Five particles with a nuclear force without exchange: the lowest level of each permutation symmetry

Five particles of equal mass move in the three-dimensional continuum at zero total momentum, with H = Σpᵢ²/2m + Σv(rᵢⱼ) over 10 pairs and v(r) = 145 exp(−(r/0.82)²) − 83 exp(−(r/1.6)²). Units are MeV and fm, with ħ²/m = 41.47. Functions of their positions are sorted by Young diagrams, from the symmetric [5] to the antisymmetric [1,1,1,1,1]. Bound the bottom E of the spectrum for each diagram with at most four columns (as spin and isospin require of nucleons). Which orderings follow?

Bounds are rounded outwards (lower ones down, upper ones up). Gaps come from the printed numbers.

Pairs. At zero total momentum H is the sum over pairs of ap² + v with a = 82.94/5 (Hall–Post), so an even pair is above that operator's lowest even level, and an odd pair above its lowest odd one (0 if there is none). These are at least −7.263 and 0. On average, even pairs outnumber odd ones by the diagram's content, Σ(column − row).
Stars. H is also half the sum, over each choice of a central particle, of the others moving independently around it in ap² + v with a = 41.47/4 (Lévy-Leblond). They must fill its levels as if each column of the diagram were one kind of fermion. Let Fₙ be the sum of the lowest n states; labels such as 1p count the levels within a partial wave. A column of length n then contributes [(5 − n)Fₙ + nFₙ₋₁]/2. The lowest states are at or above −11.098 (1s) and −2.652 (1p ×3).
diagram | content | even, odd pairs | pairs: E ≥
[4,1] | 5 | 7.5, 2.5 | −54.48
[3,2] | 2 | 6, 4 | −43.58
[3,1,1] | 0 | 5, 5 | −36.32
[2,2,1] | −2 | 4, 6 | −29.06
[2,1,1,1] | −5 | 2.5, 7.5 | −18.16
[1,1,1,1,1] | −10 | 0, 10 | 0
Stars beat pairs for none of these; for [1,1,1,1,1] they give 2.5 F₄ ≥ −47.64.

Upper bounds come from one determinant for each column, a product that has exactly that symmetry because the columns fill nested sets of oscillator orbitals, the lowest being exp(−r²/2s), filled in the order x, y, z, xx, xy, xz, yy, …. With Q quanta, their internal kinetic energy is 41.47(Q + 6)/2s, and their potential energy is a sum of Talmi integrals Iₖ, the means of v in the densities r²ᵏ exp(−r²/2s). The gap to the best lower bound is relative to the size of the lower bound. Where no s binds, separated particles give 0.
diagram | Q | ⟨V⟩ | s | E ≤ | gap
[4,1] | 1 | (15/2)I₀ + (5/2)I₁ | 1.69 | −37.97 | 30%
[3,2] | 2 | (23/4)I₀ + (7/2)I₁ + (3/4)I₂ | 1.9 | −13.81 | 68%
[3,1,1] | 2 | 5I₀ + 5I₁ | 1.78 | −12.84 | 65%
[2,2,1] | 3 | (7/2)I₀ + (11/2)I₁ + I₂ | – | 0 | –
[2,1,1,1] | 3 | (5/2)I₀ + (15/2)I₁ | – | 0 | –
[1,1,1,1,1] | 5 | (81/8)I₁ − (11/4)I₂ + (21/8)I₃ | – | 0 | –

What follows. The bounds order 6 of the 15 pairs of diagrams, through chains of these steps: [4,1] is below [3,1,1], [2,2,1] and [2,1,1,1]; [3,2] and [3,1,1] are below [1,1,1,1,1].